Slowest relaxation of a stirred mixture of 3 species

N particles react by
2A ⇌ A + C, k = 3 forward, 1 back
2A ⇌ B + C, k = 9 forward, 3 back
A + B ⇌ 2B, k = 1 forward, 1 back
A + C ⇌ 2B, k = 3 forward, 9 back
2B ⇌ 2C, k = 9 forward, 1 back
at rates k·nn′/N, or k·n(n − 1)/N for like reactants. Bound the master equation's least nonzero decay rate Δ, over all compositions, as N → ∞.

All bounds are rounded outwards (lower ones down, upper ones up). The percentage width comes from the printed bounds.

Write dp/dt = −Hp/N. Detailed balance holds at A:B:C = 1:1:3, so H is similar to a sum of positive terms hᵢⱼ, one for each pair of particles. Two particles: H = [[24,0,−1,0,−3,0], [0,1,0,−2,0,0], [−6,0,4,−18,0,0], [0,−1,−3,38,0,−2], [−18,0,0,0,3,0], [0,0,0,−18,0,2]] on AA,AB,AC,BB,BC,CC. So a pair term has norm at most 40.483.

Upper bounds. The fractions obey a′ = −21a² − ab − 2ac + 10b² + 6bc, b′ = 9a² + ab + 6ac − 37b² − 3bc + 2c², c′ = 12a² − 4ac + 27b² − 3bc − 2c². Near an equilibrium, linear observables are eigenfunctions up to an error of order 1/√N, so each nonzero eigenvalue x of the linearized dynamics is at least Δ. Its matrix is minus the Jacobian. For example, by composition A:B:C,
1:1:3 has [[49,−37,−4], [−37,82,−15], [−12,−45,19]]/5, x(5x² − 150x + 883) = 0, so Δ ≤ (75 − 11√10)/5 ≤ 8.043.

Lower bounds. H² sums products of pair terms that coincide (≥ 0), share one particle (T) or are disjoint (R ≥ 0). If T + tR ≥ κH for n particles and some fixed t, averaging over the n-subsets of N particles gives T + tR(n − 3)/(N − 3) ≥ κH(N − 2)/(n − 2). For large N the left side is at most H², so Δ ≥ κ/(n − 2). For n = 3, κ is the least generalized eigenvalue away from the zero mode. On the class of connected states on which H acts:
AAA,AAB,AAC,ABB,ABC,ACC,BBB,BBC,BCC,CCC: H = [[72,0,−2,0,−3,0,0,0,0,0], [0,26,0,−2,−1,0,0,−6,0,0], [−18,0,32,−18,0,−2,0,0,−6,0], [0,−2,−6,40,0,−2,−6,0,0,0], [−54,−6,0,0,8,0,−54,−2,0,0], [0,0,−6,−18,0,10,0,−18,0,0], [0,0,0,−2,−3,0,114,0,−2,0], [0,−18,0,0,−1,−6,0,44,0,−6], [0,0,−18,0,0,0,−54,0,8,0], [0,0,0,0,0,0,0,−18,0,6]], T = [[3474,18,−152,18,−159,4,162,6,12,0], [54,152,0,−54,0,36,12,−256,0,36], [−1368,0,500,−504,36,−28,432,18,−78,0], [54,−54,−168,218,14,−8,−690,48,44,0], [−2862,0,72,84,254,0,−4320,−26,72,0], [108,324,−84,−72,0,64,108,−216,0,0], [162,4,48,−230,−240,4,8670,6,−164,0], [54,−768,18,144,−13,−72,54,600,0,−60], [324,0,−234,396,108,0,−4428,0,114,0], [0,324,0,0,0,0,0,−180,0,24]], κ = −6.196
That proves nothing.

Lower bounds on Δ as n grows. Knabe's version uses only the n-particle gap ε and the pair term's norm, and the other columns are κ/(n − 2):
n | largest matrix | gap ε of H ≥ | Knabe (ε − 40.483)/(n − 2) | t = 0 | t = 1 | t = 100 | seconds
3 | 10 | 2.61 | none | fails (≈ −6.2) | fails (≈ −6.2) | fails (≈ −6.2) | 0.01
4 | 15 | 5.408 | none | fails (≈ −2.1) | fails (≈ −1.1) | 7.02 | 0.02
5 | 21 | 9.435 | none | fails (≈ −0.86) | 0.630 | 7.75 | 0.02
7 | 36 | 21.28 | none | 0.259 | 2.68 | 7.94 | 0.03
10 | 66 | 48.48 | 0.999 | 0.990 | 4.66 | 7.990 | 0.04
15 | 136 | 101.2 | 4.67 | 1.51 | 5.98 | 8.013 | 0.09
25 | 351 | 182.6 | 6.179 | 1.91 | 6.88 | 8.027 | 0.7

So 8.027 ≤ Δ ≤ 8.043, a width of 0.20% of the upper bound. A worst state (uncertified) at n = 25, t = 100 has mean composition 21:20:59%, against 20:20:60% for the best equilibrium above.